Rabi-coupled bosons on the square lattice at filling 1

Each site of the infinite square lattice holds any number of bosons a and b, with n = n_a + n_b. A site has 4 neighbours.
H = −Σ_⟨ij⟩ K_ij + Σ u_i, with K_ij = a_i†a_j + b_i†b_j + h.c. and u = 8n_a(n_a − 1) + 8n_b(n_b − 1) − 8n_a n_b − (2/3)(a†b + b†a).
Bound e, the lowest energy per site at mean density ⟨n⟩ = 1.

Bounds and percentage ranges are rounded outwards (lower ends down, upper ends up). Gaps and other percentages come from the printed numbers.

Anderson's bound writes H as a sum of overlapping cluster Hamiltonians h, each at least its lowest level. A chemical potential handles the density: replacing u by v = u + 5.1n shifts e by 5.1. Each h conserves N = Σ n, so small N can be diagonalized (levels at or near the minimum are rounded down, to certified floors). For the tail of large N, h is bounded by a sum of one-site floors, since ±K_ij ≤ n_i + n_j, and minimizing over the composition, with a†b + b†a ≤ n, gives u ≥ 2n² − (26/3)n.
A bond has h = −K₁₂ + ¼(v₁ + v₂). On |b, b⟩, |a, b⟩, |a, a⟩, |b², 0⟩, |ab, 0⟩, |a², 0⟩ (symmetrized) it is [2.55, −(1/6)√2, 0, −2, 0, 0; −(1/6)√2, 2.55, −(1/6)√2, 0, −2, 0; 0, −(1/6)√2, 2.55, 0, 0, −2; −2, 0, 0, 6.55, −(1/6)√2, 0; 0, −2, 0, −(1/6)√2, 0.55, −(1/6)√2; 0, 0, −2, 0, −(1/6)√2, 6.55]. For N = 0…7 the lowest levels are 0, 0.108, −0.7208, −0.383, −0.673, 0.707, 1.709, 3.805. For whole n the floor is 0.5n² − (227/120)n ≥ 2n − 227/30 on each end, so h ≥ 2N − 227/15, which is at least 0.8666 from N = 8 on. So e ≥ −5.1 + 2 × (−0.7208) ≥ −6.542.

Trial states bound e from above. The best Gutzwiller product of one-site states that was found has probabilities P(0), P(1), … ≈ 0.364, 0.308, 0.294, 0.032, 0.002, <0.001, … with |⟨a⟩| = 0.60 and |⟨b⟩| = 0.60. From its unrounded amplitudes, on-site energy −2.477 and hopping −2.9058 give e ≤ −5.382. Products of clusters of 2 sites, holding 1/4 of the bonds, give −5.408.

In the table, a cluster's bonds first have equal weights within a class, each with its share of its ends. Then each u, n and bond gets its own weight. The chemical potential is optimized for every entry. Sectors up to the listed N are certified one by one, on symmetric states, which hold the lowest level by Perron–Frobenius. Gaps from the reweighted bounds to −5.408 are relative to T = 2.92, the size of the hopping energy in the cluster product.
clusters | sites | N ≤ | states in the largest sector | e ≥ (equal) | e ≥ (reweighted) | gap | seconds
bonds | 2 | 18 | 670 | −6.542 | −6.542 | 39% | 0.3
pairs of adjacent bonds | 3 | 13 | 4368 | −5.986 | −5.963 | 19% | 0.8
4-rings | 4 | 16 | 32333 | −5.842 | −5.842 | 15% | 4

At the optimum the 4-site cluster has N = 4, and P(n) ≈ 0.368, 0.283, 0.330, 0.018, 0.001, <0.001, …, against 0.364, 0.306, 0.296, 0.032, 0.002, <0.001, … in the cluster product. Thus −5.842 ≤ e ≤ −5.408, and the Gutzwiller bound is too high by 0.89% to 16% of T.

With the hopping scaled by s, using reweighted pairs of adjacent bonds:
s | e ≥ | Gutzwiller e ≤
1/4 | −4.169 | −4.036
1/2 | −4.581 | −4.177
3/4 | −5.209 | −4.702
5/4 | −6.789 | −6.141
3/2 | −7.658 | −6.949
2 | −9.471 | −8.657
As e is concave in s, the true hopping energy at s = 1 is at least (−9.471 + 5.408)/1 = −4.063 and at most (−5.408 + 4.581)/0.5 = −1.654.